Where Temple's bound loses for ¹A′, ³A′ and ³A″ in LiHeH⁴⁺ (triangle with sides R and 3R/2 at 90°, R = 1.25 bohr)

Two electrons move in the continuum around fixed nuclei: H is a distance R from Li and He is 3R/2 from it, at an angle of 90°, where R = 1.25. In atomic units Ĥ = h₁ + h₂ + 1/r₁₂, with h = −∇²/2 − 1/r_H − 3/r_Li − 2/r_He. Energies omit the nuclear repulsion, 3/1.25 + 6/1.875 + 2/2.253 ≈ 6.488. The point group is Cs, with H at (1.21, 0, 0), Li at (0.14, −0.64, 0) and He at (−0.82, 0.96, 0). In each of the sectors ¹A′ (totally symmetric), ³A′ and ³A″ (transforming like z), the levels are E₀ ≤ E₁ ≤ …, with each multiplet counted once. How is a trial function's residual spread over kinetic energy, and what does weighting it gain?

Bounds are rounded outwards (lower ones and ρ down, upper ones up), and gaps and percentages come from the printed numbers. Gaps, w and w·m are rounded up, and shares of ‖r‖² down.

Certified lower bounds on the levels of h include −6.398 (1a′), −4.088 (2a′), −3.197 (3a′), −2.717 (1a″), −2.474 (4a′), −1.876 (2a″) and −1.665 (3a″). Their sums bound the levels of Ĥ, as the repulsion is positive. Bazley's projection, 1/r₁₂ ≥ (Q r₁₂ Q)⁻¹ with Q spanned by the pairs of 20 orbitals, restores part of it:

sector | some low configurations without repulsion | Bazley's E₀ ≥ | Bazley's E₁ ≥
¹A′ | (1a′)² −12.796, 1a′ 2a′ −10.486, 1a′ 3a′ −9.595 | −11.256 | −9.865
³A′ | 1a′ 2a′ −10.486, 1a′ 3a′ −9.595, 1a′ 4a′ −8.872 | −9.918 | −8.871
³A″ | 1a′ 1a″ −9.115, 1a′ 2a″ −8.274, 1a′ 3a″ −8.063 | −8.424 | −7.788

For a normalized ψ of K symmetrized correlated Gaussians, λ = ⟨Ĥ⟩ is an upper bound and r = (Ĥ − λ)ψ is the residual. If λ < ρ ≤ E₁, then (Ĥ − E₀)(Ĥ − ρ) ≥ 0, which gives Temple's E₀ ≥ λ − ‖r‖²/(ρ − λ). Even with half its kinetic energy, h is certified to stay above −12. So with T the electrons' kinetic energy and any s > 0, Ĥ + c ≥ (T + s)/2 for c = 24 + s/2. Dividing the product by Ĥ + c discounts the residual's short wavelengths, and gives the weighted bound E₀ ≥ λ − μ(ρ + c)/(ρ − λ) for a certified μ ≥ 2⟨r|(T + s)⁻¹|r⟩. Both norms are rounded up far enough to cover the rounding of λ.

Both norms come from m(t) = ⟨r|exp(−tT)|r⟩, in which kinetic energies above about 1/t are damped: ‖r‖² = m(0), and μ must be at least 2∫exp(−st)m(t)dt over t > 0. That integrand is convex, so trapezoids overestimate it, and any μ ≥ Σ w·m will do. The weight w is exp(−st) times the lengths of the intervals beside t, with 2/s for the unbounded one. Each sector's first table has m for several bases, and that sum for the largest, all rounded up. Its second compares some smaller bases' gaps with their error, estimated by the height δ of their λ above the best one.

¹A′ has ρ = −9.865, s = 5 and c = 26.5:

t | m, K = 16 | m, K = 64 | m, K = 256 | w | w·m
0 | 8.97 | 1.79 | 0.335 | 1.00×10⁻⁶ | 3.35×10⁻⁷
1×10⁻⁶ | not computed | not computed | 0.0122 | 5.00×10⁻⁶ | 6.10×10⁻⁸
5×10⁻⁶ | not computed | not computed | 0.00369 | 1.90×10⁻⁵ | 7.02×10⁻⁸
2×10⁻⁵ | not computed | 0.162 | 0.00156 | 9.50×10⁻⁵ | 1.49×10⁻⁷
0.0001 | 2.37 | 0.0626 | 0.000597 | 0.000480 | 2.87×10⁻⁷
0.0005 | 0.792 | 0.0189 | 0.000211 | 0.00190 | 4.01×10⁻⁷
0.002 | 0.318 | 0.00589 | 7.89×10⁻⁵ | 0.00941 | 7.43×10⁻⁷
0.01 | 0.0881 | 0.00153 | 2.14×10⁻⁵ | 0.0457 | 9.78×10⁻⁷
0.05 | 0.0152 | 0.000343 | 3.74×10⁻⁶ | 0.148 | 5.54×10⁻⁷
0.2 | 0.00250 | 5.32×10⁻⁵ | 4.76×10⁻⁷ | 0.203 | 9.67×10⁻⁸

The sum is at most 3.68×10⁻⁶. With μ = 3.68×10⁻⁶ and λ = −11.0894235 the gap is 3.68×10⁻⁶·16.635/1.2244235 ≤ 0.0000500, against Temple's 0.335/1.2244235 ≤ 0.274. So E₀ ∈ [−11.0894735, −11.0894235].

K | λ | δ | ‖r‖² | μ | Temple gap/δ | weighted gap/δ
1 | −10.288 | 0.801 | 39.8 | 1.35 | 117 | 66
2 | −10.868 | 0.221 | 35.5 | 0.410 | 160 | 31
4 | −11.015 | 0.0744 | 23.0 | 0.125 | 269 | 24
8 | −11.063 | 0.0264 | 13.6 | 0.0518 | 430 | 27
64 | −11.08930 | 0.000124 | 1.79 | 0.000305 | 11791 | 33

³A′ has ρ = −8.871, s = 5 and c = 26.5:

t | m, K = 16 | m, K = 64 | m, K = 256 | w | w·m
0 | 8.26 | 2.00 | 0.328 | 1.00×10⁻⁶ | 3.28×10⁻⁷
1×10⁻⁶ | not computed | not computed | 0.0260 | 5.00×10⁻⁶ | 1.30×10⁻⁷
5×10⁻⁶ | not computed | not computed | 0.00761 | 1.90×10⁻⁵ | 1.45×10⁻⁷
2×10⁻⁵ | not computed | 0.261 | 0.00293 | 9.50×10⁻⁵ | 2.79×10⁻⁷
0.0001 | 2.79 | 0.0738 | 0.000999 | 0.000480 | 4.80×10⁻⁷
0.0005 | 0.770 | 0.0241 | 0.000316 | 0.00190 | 6.01×10⁻⁷
0.002 | 0.254 | 0.00828 | 0.000116 | 0.00941 | 1.10×10⁻⁶
0.01 | 0.0791 | 0.00210 | 2.84×10⁻⁵ | 0.0457 | 1.30×10⁻⁶
0.05 | 0.0174 | 0.000444 | 4.95×10⁻⁶ | 0.148 | 7.33×10⁻⁷
0.2 | 0.00290 | 7.17×10⁻⁵ | 6.81×10⁻⁷ | 0.203 | 1.39×10⁻⁷

The sum is at most 5.24×10⁻⁶. With μ = 5.24×10⁻⁶ and λ = −9.8966526 the gap is 5.24×10⁻⁶·17.629/1.0256526 ≤ 0.0000901, against Temple's 0.328/1.0256526 ≤ 0.320. So E₀ ∈ [−9.8967427, −9.8966526].

K | λ | δ | ‖r‖² | μ | Temple gap/δ | weighted gap/δ
1 | −8.922 | 0.975 | 28.6 | 1.34 | 575 | 475
2 | −9.473 | 0.424 | 28.0 | 0.595 | 110 | 41
4 | −9.784 | 0.113 | 21.1 | 0.190 | 205 | 32
8 | −9.865 | 0.0317 | 13.1 | 0.0496 | 416 | 28
32 | −9.8954 | 0.00125 | 3.73 | 0.00259 | 2913 | 36

³A″ has ρ = −7.788, s = 5 and c = 26.5:

t | m, K = 16 | m, K = 64 | m, K = 256 | w | w·m
0 | 5.57 | 1.40 | 0.507 | 5.00×10⁻⁶ | 2.54×10⁻⁶
5×10⁻⁶ | not computed | not computed | 0.0227 | 2.00×10⁻⁵ | 4.54×10⁻⁷
2×10⁻⁵ | not computed | 0.153 | 0.0110 | 9.50×10⁻⁵ | 1.05×10⁻⁶
0.0001 | 1.44 | 0.0598 | 0.00443 | 0.000480 | 2.13×10⁻⁶
0.0005 | 0.444 | 0.0200 | 0.00165 | 0.00190 | 3.14×10⁻⁶
0.002 | 0.193 | 0.00820 | 0.000637 | 0.00941 | 6.00×10⁻⁶
0.01 | 0.0617 | 0.00265 | 0.000179 | 0.0457 | 8.19×10⁻⁶
0.05 | 0.0170 | 0.000642 | 3.96×10⁻⁵ | 0.148 | 5.87×10⁻⁶
0.2 | 0.00297 | 0.000118 | 6.24×10⁻⁶ | 0.203 | 1.27×10⁻⁶

The sum is at most 3.07×10⁻⁵. With μ = 3.07×10⁻⁵ and λ = −8.399235 the gap is 3.07×10⁻⁵·18.712/0.611235 ≤ 0.000940, against Temple's 0.507/0.611235 ≤ 0.830. So E₀ ∈ [−8.400175, −8.399235].

K | λ | δ | ‖r‖² | μ | Temple gap/δ | weighted gap/δ
2 | −8.200 | 0.199 | 22.4 | 0.318 | 273 | 73
4 | −8.330 | 0.0692 | 16.1 | 0.0969 | 429 | 48
8 | −8.376 | 0.0232 | 8.15 | 0.0322 | 597 | 44

At most 2.72 m(t) of ‖r‖² can lie at kinetic energies T < 1/t, so the rest lies higher. That share is shown for the largest basis, using a lower bound on its ‖r‖². The table also gives the factors by which the error and the two norms fall as K grows, and the enclosure's width relative to the ionization energy (the ion's ground energy, from a separate trial function, less this level's upper bound: −6.389 + 11.089 = 4.700 for ¹A′, −6.389 + 9.896 = 3.507 for ³A′, −6.389 + 8.399 = 2.010 for ³A″).

sector | share of ‖r‖² | K | δ falls by | μ by | ‖r‖² by | width | seconds for the largest basis
¹A′ | 1 − 2.72·0.0122/0.334 ≥ 90% at T > 1000000 | 4 → 64 | 600 | 410 | 13 | 0.0011% | 44
³A′ | 1 − 2.72·0.0260/0.327 ≥ 78% at T > 1000000 | 4 → 32 | 90 | 73 | 5.7 | 0.0026% | 40
³A″ | 1 − 2.72·0.0227/0.505 ≥ 87% at T > 200000 | 2 → 8 | 8.6 | 9.9 | 2.7 | 0.047% | 51